Ground-space overlaps and the gap of a 5-state chain with a matrix-product ground state

On an infinite chain with the states |0⟩, |1⟩, |2⟩, |3⟩, |4⟩, Ω has amplitudes ⋯A(s₁)A(s₂)⋯, where
A(0) = [[0,1,0], [0,0,1], [1,0,0]]
A(1) = [[0,0,2], [1,0,0], [0,1,0]]
A(2) = [[0,2,0], [0,0,−1], [−2,0,0]]
A(3) = [[2,0,0], [0,1,0], [0,0,−1]]
A(4) = [[0,2,0], [0,0,−2], [1,0,0]]
In H = Σhᵢ, each h projects 2 adjacent sites on the kernel of their density matrix in Ω. Bound the bulk gap Δ.

All bounds are rounded outwards (lower ones down, upper ones up). Percentages come from the printed bounds.

The entries of A(s₁)A(s₂) give the 2-site states that occur in Ω:
(1,1): |01⟩ + 2|10⟩ − 4|12⟩ + 2|14⟩ + 2|21⟩ + 4|33⟩ + 2|41⟩
(1,2): |03⟩ + 2|11⟩ + 2|23⟩ + 2|30⟩ + 4|32⟩ + 4|34⟩ + 2|43⟩
(1,3): |00⟩ − |02⟩ − 2|04⟩ − 2|13⟩ + 2|20⟩ − 2|22⟩ − 4|24⟩ + 4|31⟩ + 2|40⟩ − 2|42⟩ − 4|44⟩
(2,1): |00⟩ − 2|02⟩ + |04⟩ + 2|13⟩ − |20⟩ + 2|22⟩ − |24⟩ + |31⟩ − 2|40⟩ + 4|42⟩ − 2|44⟩
(2,2): |01⟩ + |10⟩ + 2|12⟩ + 2|14⟩ − |21⟩ + |33⟩ − 2|41⟩
(2,3): −|03⟩ + 2|11⟩ + |23⟩ + |30⟩ − |32⟩ − 2|34⟩ + 2|43⟩
(3,1): 2|03⟩ + |11⟩ − 4|23⟩ − |30⟩ + 2|32⟩ − |34⟩ + 2|43⟩
(3,2): |00⟩ + 2|02⟩ + 2|04⟩ + |13⟩ − 2|20⟩ − 4|22⟩ − 4|24⟩ − |31⟩ + |40⟩ + 2|42⟩ + 2|44⟩
(3,3): 2|01⟩ + |10⟩ − |12⟩ − 2|14⟩ − 4|21⟩ + |33⟩ + 2|41⟩
They span 9 of 25 dimensions. Products of length 2 span all 3×3 matrices and 3 sites have exactly 9 zero-energy states. So on any longer stretch those differ only by their end indices, and Ω is the infinite chain's only one.

Lower bounds. Let εₘ be the least nonzero level of m consecutive terms with open ends. Terms more than 1 apart commute, so their products are ≥ 0, and ‖h‖ ≤ 1. Squaring the block and adding its translates, as Knabe did, then gives Δ ≥ (mεₘ − 1)/(m − 1), which no length below makes positive. A semidefinite program also finds a γ for which H² − γH splits into positive m-term pieces and positive distant products, so Δ ≥ γ.
m | largest matrix | εₘ ≥ | unknowns in the program | γ | seconds
2 | 47 | 0.1142 | 56 | fails (≈ −0.38) | 0.04
3 | 219 | 0.1466 | 2322 | 0.117 | 5

The transfer map E(X) = ΣA(s)XA(s)ᵀ is [[4,9,4], [1,1,6], [6,1,1]] on X₁₁,X₂₂,X₃₃ and [[2,−5,2], [1,−1,1], [−1,2,−2]] on X₁₂,X₂₃,X₃₁ (likewise transposed). From (x − 11)(x² + 5x + 25)(x³ + x² + x + 3)² = 0 its top eigenvalue is λ = 11, with left eigenvector L = diag(1, 1, 1) and right R = diag(94, 46, 61). The next in modulus is 5.00e^(±0.67πi), so the correlation length is 1.27.

Inner products of n-site ground states are entries of Eⁿ, here block by block:
E²: [[49,49,74], [41,16,16], [31,56,31]]; [[−3,−1,−5], [0,−2,−1], [2,−1,4]]
E³: [[689,564,564], [276,401,276], [366,366,491]]; [[−2,6,3], [−1,0,0], [−1,−1,−5]]
They fix δ = ‖G_XY G_YZ − G_XYZ‖, where G projects on the zero-energy states of adjacent stretches X, Y, Z. Following Fannes, Nachtergaele and Werner, cover the chain by blocks XY of m terms, s = |X| = |Z| sites apart. Each is at least εₘ(1 − G), and those projectors add up to an operator with gap at least 1 − 2δ. Averaging over the s placements gives Δ ≥ (s/m)εₘ(1 − 2δ):
2+1+2 sites: δ ≤ 0.727, no bound
2+2+2 sites: δ ≤ 0.283, Δ ≥ (2/3)·0.1466·0.434 ≥ 0.0424
Nachtergaele's martingale method instead sorts an excitation by the leftmost site Z at which it leaves the ground space. If YZ has n sites and m terms, X is infinite and δ√n < 1, then Δ ≥ εₘ(1 − δ√n)²/m:
∞+2+1 sites: δ ≤ 0.269, δ√3 ≤ 0.466, Δ ≥ 0.1142·0.534²/2 ≥ 0.0162
∞+3+1 sites: δ ≤ 0.11, δ√4 ≤ 0.22, Δ ≥ 0.1466·0.78²/3 ≥ 0.0297

One site has density matrix [[201,0,−157,0,64], [0,384,0,0,0], [−157,0,621,0,118], [0,0,0,483,0], [64,0,118,0,522]]/2211. A single mode Σₓe^(ikx)(Oₓ − ⟨O⟩)Ω is orthogonal to Ω, so Δ is at most its energy f/S, where f and S are the Fourier sums over all x of ⟨O₀†HOₓ⟩ and of the connected Cₓ = ⟨O₀†Oₓ⟩. Cₓ and S come from unrounded values. The 9 best distinct bounds from the |s⟩⟨t|, with k the best multiple of π/2 or π/3 for each O:
O | ⟨O⟩ | C₀, C₁, C₂ | f | k | S | Δ ≤
|1⟩⟨3| | 0 | 161/737, −0.0142, 0.00177 | 0.2314 − 0.001614 cos k | π | 0.2510 | 0.929
|2⟩⟨0| | −0.0710 | 0.0859, −0.00989, −0.00740 | 0.0849 + 0.00443 cos k | 2π/3 | 0.117 | 0.707
|2⟩⟨2| | 207/737 | 0.202, −0.0231, 0.00597 | 0.2271 − 0.01205 cos k | π | 0.2514 | 0.952
|2⟩⟨3| | 0 | 161/737, −0.0183, −0.00592 | 0.1874 − 0.02238 cos k | 2π/3 | 0.2448 | 0.812
|2⟩⟨4| | 0.0534 | 0.233, −0.0134, −0.0155 | 0.2521 − 0.0005820 cos k | 2π/3 | 0.2867 | 0.881
|3⟩⟨0| | 0 | 1/11, −0.00646, 0.00891 | 0.09999 − 0.001268 cos k | π | 0.1238 | 0.818
|3⟩⟨2| | 0 | 207/737, −0.0183, −0.00592 | 0.2845 − 0.01619 cos k | 2π/3 | 0.3072 | 0.953
|4⟩⟨0| | 64/2211 | 0.0901, −0.0148, −0.00209 | 0.09457 − 0.002414 cos k | 2π/3 | 0.1176 | 0.815
|4⟩⟨1| | 0 | 128/737, −52/24321, −0.00843 | 0.16896 − 0.0078982 cos k | π/2 | 0.19071 | 0.886
Optimizing a plane wave of one tensor that replaces the A's on 1, 2, 3 sites (36, 180, 900 parameters, 7 s) gives Δ ≤ 0.181, 0.160, 0.157 at k = 2π/3.

So 0.117 ≤ Δ ≤ 0.157, a width of 25% of the upper bound. Overlapping blocks reach 27% of the upper bound, and the martingale method 19%.